Bounds on the magnetization of the extended Hubbard model on a chain with four-rings and five sites per cell at n = 3/5

Spin-½ electrons move on an infinite one-dimensional lattice with sites A, B, C, D and E in each cell. Each cell's bonds, with the far end's cell offset in brackets, are of four types:
  α: A–C, B–D
  β: A–D
  γ: B–C
  δ: B–E, E–C(1)
Coordination numbers are 2 for A, D and E, and 3 for B and C.

  H = Σ_bonds [−t T_ij + V n_i n_j] + Σ_sites U d_i,

with T_ij = Σ_σ (c†_iσ c_jσ + h.c.), n_i = n_i↑ + n_i↓ and d_i = n_i↑ n_i↓. Here t = 1, V = −0.5 and U = 3. There are n = 3/5 electrons per site, or 3 per cell. Let m be twice the total Sᶻ per site, and e(m) the lowest energy per site at that m. How large can m be in a ground state, with and without a field term −b m?

Bounds are rounded outwards (lower ones down, upper ones up), and the lines' intercepts down. Percentages come from the printed numbers, and the percentage of saturation is rounded up.

Lower bounds come from Anderson's argument. In a symmetry-averaged state equivalent terms have equal means, so one cell of H − μ Σ n_i − 2bSᶻ has the same mean as any cluster operator h with the same total coefficient for each type of term. That mean is at least the lowest level of h over all particle numbers, or the sum of these if several clusters share h. The equivalent sites are A ~ D and B ~ C. The coefficients are optimized on the sites A0 B0 C0 D0 (I) and B0 C0 D0 E0 (II), and then on B0 E0 A1 B1 C1 D1 E1, there with T_ij and S_i·S_j allowed on further pairs (S_i the spin at i), in 4 s a point. Sites are named by position, so B1 is site B of cell 1. Upper bounds are from matrix-product states of bond dimension up to 56. The gap between the two is given relative to the energy 0.8830 that the lowest trial state gains over uncorrelated sites, filled at random so as to minimize just the on-site terms. These have energy −0.2160.

At m = 1/15, with sites numbered from 1 as listed, the coefficients on four sites, at μ = −0.82 and b = 0.15, round to
  h on I = −0.93(T_13 + T_24)/2 − T_14 − 0.32 T_23 + 4.62(d_1 + d_4)/2 + 1.45(d_2 + d_3)/2 − 0.23(n_1 n_3 + n_2 n_4)/2 − 0.5 n_1 n_4 − 0.16 n_2 n_3 + 1.06(n_1 + n_4)/2 − 0.31(n_2 + n_3)/2 − 0.31(Sᶻ_1 + Sᶻ_4)/2 − 0.01(Sᶻ_2 + Sᶻ_3)/2.
  h on II = −1.07 T_13 − 0.68 T_12 − 2 T_14 + 1.38 d_3 + 4.24 d_1 + 0.31 d_2 + 3 d_4 − 0.77 n_1 n_3 − 0.34 n_1 n_2 − n_1 n_4 + 0.58 n_3 + 1.83 n_1 + 0.12 n_2 + 0.82 n_4 − 0.29 Sᶻ_3 − 0.66 Sᶻ_1 + 0.07 Sᶻ_2 − 0.3 Sᶻ_4.
With 0, 1, 2, … electrons the lowest levels are about 0.00, −0.98, −1.757, −1.758, −1.756, −1.37, −0.97, 1.23, 4.01 on I; 0.00, −1.38, −2.118, −2.124, −1.97, −1.65, −0.32, 2.89, 7.19 on II. The proved minima give e ≥ [−1.7577 − 2.1242 − 0.82 × 3 + 0.15 × 1/3]/5 ≥ −1.2584. A separate certificate, not shown, has less rounded coefficients, and its own minima over all particle numbers give −1.2571.

At m = 7/15, the coefficients on four sites, at μ = −1.29 and b = 0.84, round to
  h on I = −0.94(T_13 + T_24)/2 − T_14 − 0.24 T_23 + 4.79(d_1 + d_4)/2 − 0.29(d_2 + d_3)/2 − 0.2(n_1 n_3 + n_2 n_4)/2 − 0.5 n_1 n_4 + 0.11 n_2 n_3 + 1.54(n_1 + n_4)/2 + 0.63(n_2 + n_3)/2 − 2.23(Sᶻ_1 + Sᶻ_4)/2 − 1.14(Sᶻ_2 + Sᶻ_3)/2.
  h on II = −1.06 T_13 − 0.76 T_12 − 2 T_14 + 1.21 d_3 + 5.97 d_1 + 0.32 d_2 + 3 d_4 − 0.8 n_1 n_3 − 0.61 n_1 n_2 − n_1 n_4 + 1.04 n_3 + 1.29 n_1 + 0.66 n_2 + 1.29 n_4 − 1.13 Sᶻ_3 − 1.66 Sᶻ_1 − 0.56 Sᶻ_2 − 1.68 Sᶻ_4.
The levels are about 0.00, −1.050, −1.053, −1.050, −1.00, −0.28, 0.75, 2.88, 6.48 on I; 0.00, −1.934, −1.935, −1.938, −1.922, −1.01, 1.05, 4.02, 9.42 on II. The proved minima give e ≥ [−1.0533 − 1.9384 − 1.29 × 3 + 0.84 × 7/3]/5 ≥ −0.9804. A separate certificate with less rounded coefficients gives −0.9794.

The table's other lower bounds, including all those on 7 sites, come from separate certificates that are not shown. Unless stated otherwise, what follows uses the better lower bound in each row. Full polarization is m = 3/5. Each certificate holds at every m, as a line of slope b below e(m).
m | lower bound, 4 sites | lower bound, 7 sites | upper bound | gap | the better bound's line
0 | −1.2627 | −1.1253 | −1.0990 | 3.0% | −1.1253
1/15 | −1.2571 | −1.1232 | −1.0974 | 2.9% | −1.1288 + 0.084m
1/5 | −1.1916 | −1.1025 | −1.0883 | 1.6% | −1.1797 + 0.386m
1/3 | −1.0893 | −1.0225 | −0.9915 | 3.5% | −1.2579 + 0.706m
2/5 | −1.0348 | −0.9731 | −0.9493 | 2.7% | −1.2731 + 0.75m
7/15 | −0.9794 | −0.9228 | −0.9016 | 2.4% | −1.2784 + 0.762m
3/5 | −0.8666 | −0.8189 | −0.8119 | 0.79% | –
At full polarization any large enough b will do, so no line is listed.

Without a field, no line may lie above a trial energy at the ground state's m. Here the state with m = 0 reaches −1.0990, so m ≤ (−1.0990 + 1.1797)/0.386 ≤ 0.21. That is 35% of saturation at most. By convexity and spin reversal e(0) is the minimum, so full polarization costs at least −0.8189 + 1.0990 = 0.2801 and at most −0.8119 + 1.1253 = 0.3134 per site. To beat the state with m = 1/5, saturation needs b ≥ (−0.8189 + 1.0883)/0.4 ≥ 0.673.

In a field, m minimizes e − bm. A line a + sm and a trial value Φ of e − bm then require a + (s − b)m ≤ Φ.
  At b = 0.2 the state with m = 1/5 reaches −1.1283, so m ≥ (−1.1283 + 1.1253)/(0 − 0.2) ≥ 0.01 and m ≤ (−1.1283 + 1.2579)/(0.706 − 0.2) ≤ 0.26.
  At b = 0.3 the state with m = 1/5 reaches −1.1483, so m ≥ (−1.1483 + 1.1288)/(0.084 − 0.3) ≥ 0.09 and m ≤ (−1.1483 + 1.2579)/(0.706 − 0.3) ≤ 0.27.
  At b = 0.5 the state with m = 1/5 reaches −1.1883, so m ≥ (−1.1883 + 1.1288)/(0.084 − 0.5) ≥ 0.14 and m ≤ (−1.1883 + 1.2579)/(0.706 − 0.5) ≤ 0.34.
  At b = 0.6 the state with m = 1/5 reaches −1.2083, so m ≥ (−1.2083 + 1.1288)/(0.084 − 0.6) ≥ 0.15 and m ≤ (−1.2083 + 1.2731)/(0.75 − 0.6) ≤ 0.44.

Convexity also brackets the field that holds a given m between chords (lower limits under 0.01 are left out):
  m = 1/15: b ≤ (−1.0883 + 1.1232)/(2/15) ≤ 0.27
  m = 1/5: b ≤ (−0.8119 + 1.1025)/0.4 ≤ 0.73
  m = 1/3: b ≥ (−1.0225 + 1.0883)/(2/15) ≥ 0.49 and b ≤ (−0.8119 + 1.0225)/(4/15) ≤ 0.79
  m = 2/5: b ≥ (−0.9731 + 1.0883)/0.2 ≥ 0.57 and b ≤ (−0.8119 + 0.9731)/0.2 ≤ 0.81
  m = 7/15: b ≥ (−0.9228 + 1.0883)/(4/15) ≥ 0.62 and b ≤ (−0.8119 + 0.9228)/(2/15) ≤ 0.84